The third ²D level of Ar¹⁵⁺, by projecting the repulsion

Ar¹⁵⁺ has three electrons around a clamped point nucleus of charge Z = 18. In the continuum, H = Σᵢ(pᵢ²/2 − 18/rᵢ) + Σᵢ<ⱼ 1/rᵢⱼ hartree. The sector ²D has spin 1/2, L = 2 and even parity, with multiplets at E₁ ≤ E₂ ≤ …. Enclose E₃.

Bounds and ranges are rounded outwards (lower ends down, upper ends up), with the blocks' levels rounded down. The shares kept and each step's gap come from the printed numbers.

Without repulsion the orbitals lie at −162/n², and ²D begins with 1s²3d at −342; 1s²4d at −334.125; 1s²5d at −330.48; 1s²6d at −328.5. So E₃ ≥ −330.48. As Z → ∞ the third level becomes 1s²5d. The hydrogenic Slater integrals of 1s²5d, in units of Z, are F⁰ = 5/8 for 1s²; F⁰ = 402821/10077696, G² = 99875/272097792 for 1s5d.

For a projector P on pair functions, Cauchy–Schwarz gives 1/r₁₂ ≥ P(P r₁₂ P)⁻¹P (Bazley). With a single function this replaces ⟨1/r₁₂⟩ by 1/⟨r₁₂⟩. At Z = 18 the three pairs of 1s²5d ²D are:
pair | number | ⟨1/r₁₂⟩ | ⟨r₁₂⟩ | share kept
1s² ¹S | 1 | F⁰ = 11.25 | 0.1215 | 73%
1s5d ³D | 3/2 | F⁰ − G²/5 = 0.7182 | 1.919 | 73%
1s5d ¹D | 1/2 | F⁰ + G²/5 = 0.7208 | 1.919 | 72%
Summed over pairs, that keeps 9.27 of a repulsion of 12.7.

Let P cover all pairs from 1s, 3d–5d, so that an electron outside this set feels no repulsion. Lower all omitted orbitals of each l to the first of them, written for instance ≥6d (Fox). This comparison Hamiltonian splits into blocks. The inner block, with all three in the set, has 58 states, starting at −330.215, −323.962 and −321.075. The others have infinitely degenerate levels. Here are the lowest few, one for each symmetry of the core, which is named by its largest component:
1s² ¹S + ≥6d: −315.772 − 162/36 ≥ −320.272
1s + ≥2p, ≥2p: −162.000 − 162/4 − 162/4 ≥ −243.000
No such block undercuts −321.075, so E₃ ≥ −321.075.

Next we add hydrogenic shells or compact orbitals r^(l+j) exp(−36r), j = 0, 1, …, whose one-electron levels are also replaced by lower bounds. Compact (1,1) means one s and one p in all. At each step E₃ lies above the lesser of the two block columns, and below full CI in the same orbitals, all verified in interval arithmetic. Gaps are relative to 12.477, the best CI energy's rise above −330.48, and times leave out the integrals and the other moves.
step | added | states | inner block's third level | lowest other block | CI | gap | seconds | other moves tried, and their gaps
1 | 1s, 3d–5d | 58 | −321.075 | ¹S + ≥6d at −320.272 | −317.571 | 28% | 0.04 | –
2 | compact (1,1) | 87 | −319.028 | ¹S + ≥6d at −318.224 | −317.638 | 11% | 0.02 | 6d: 26%
3 | compact (2,2,1) | 252 | −318.599 | ¹S + ≥6d at −317.797 | −317.705 | 7.2% | 0.06 | 6d: 8.9%
4 | 6d | 402 | −318.548 | ¹S + ≥7d at −316.604 | −317.931 | 4.9% | 0.05 | compact (3,3,2,1): 6.0%; 4f: 7.2%
5 | compact (3,3,2,1) | 966 | −318.420 | ¹S + ≥7d at −316.482 | −317.951 | 3.8% | 0.08 | 7d: 4.6%; 4f: 4.9%
6 | compact (5,4,3,2) | 2148 | −318.350 | ¹S + ≥7d at −316.423 | −317.958 | 3.1% | 0.1 | 7d: 3.4%; 4f: 3.8%
7 | compact (7,6,5,4,3) | 8694 | −318.258 | ¹S + ≥7d at −316.359 | −317.968 | 2.3% | 0.5 | 7d: 2.8%; 4f: 3.1%
8 | 7d | 9958 | −318.239 | ¹S + ≥8d at −315.584 | −317.990 | 2.0% | 0.6 | 4f: 2.3%
9 | 8d | 11356 | −318.229 | ¹S + ≥9d at −315.052 | −317.998 | 1.9% | 0.7 | 4f: 2.0%
10 | 9d | 12898 | −318.223 | ¹S + ≥10d at −314.672 | −318.003 | 1.8% | 0.7 | 4f: 1.9%
Thus −318.223 ≤ E₃ ≤ −318.003, from step 10.

These diagnostics are uncertified, and use unrounded values. The last CI state's repulsion of 12.2 comes mainly from the pair symmetries below. The fourth column is the share that the projection misses in each step's own CI state. The last is how far the third inner level, whichever state that then is, falls if this symmetry's repulsion is dropped.
symmetry | pairs | repulsion | missed at steps 1–10 | fall
¹S | 1.00 | 10.9 | 27%, 6.6%, 3.3%, 3.3%, 2.4%, 1.9%, 1.3%, 1.3%, 1.3%, 1.3% | 10.9
³D | 1.50 | 0.979 | 27%, 27%, 25%, 11%, 9.1%, 6.6%, 3.2%, 2.3%, 1.9%, 1.7% | 0.967
¹D | 0.50 | 0.327 | 28%, 28%, 25%, 12%, 9.1%, 6.7%, 3.2%, 2.3%, 2.0%, 1.8% | 0.317
In all 0.17 is missed, 86% of it in ¹S pairs, against a last gap of 0.220. Traces aside, the CI state (in brackets, the inner block's) has 2.000 (2.000) s and 1.000 (1.000) d electrons, and in unscreened orbitals it includes 85.9% (89.7%) 1s²5d, 9.2% (6.0%) 1s²6d, 3.2% (2.6%) 1s²4d and 0.82% (0.45%) 1s²7d.

The ²D continuum starts at the lowest ¹S level of Ar¹⁶⁺, which a separate calculation puts in [−312.91, −312.90]. So E₃ is bound by 5.09 to 5.33 hartree (138.5 to 145.1 eV). Step 10's other eigenvalues put E₁ in [−327.331, −327.120] and E₂ in [−321.105, −320.888]. With the inner block's next level in place of its third, the lower bound on E₄ first clears −318.003 at step 3, with −317.797, and reaches −316.656 at step 10, which proves E₄ − E₃ ≥ 1.347.

Beyond first order, Δ = E₃ + (51/50)Z² − 0.70487Z lies in [−0.431, −0.210]. Projection and CI at other charges give:
Si¹¹⁺, Z = 14 (1s, 3d–9d + 25 compact): E₃ in [−190.430, −190.268], Δ in [−0.379, −0.216]
Fe²³⁺, Z = 26 (1s, 3d–9d + 25 compact): E₃ in [−671.726, −671.396], Δ in [−0.533, −0.202]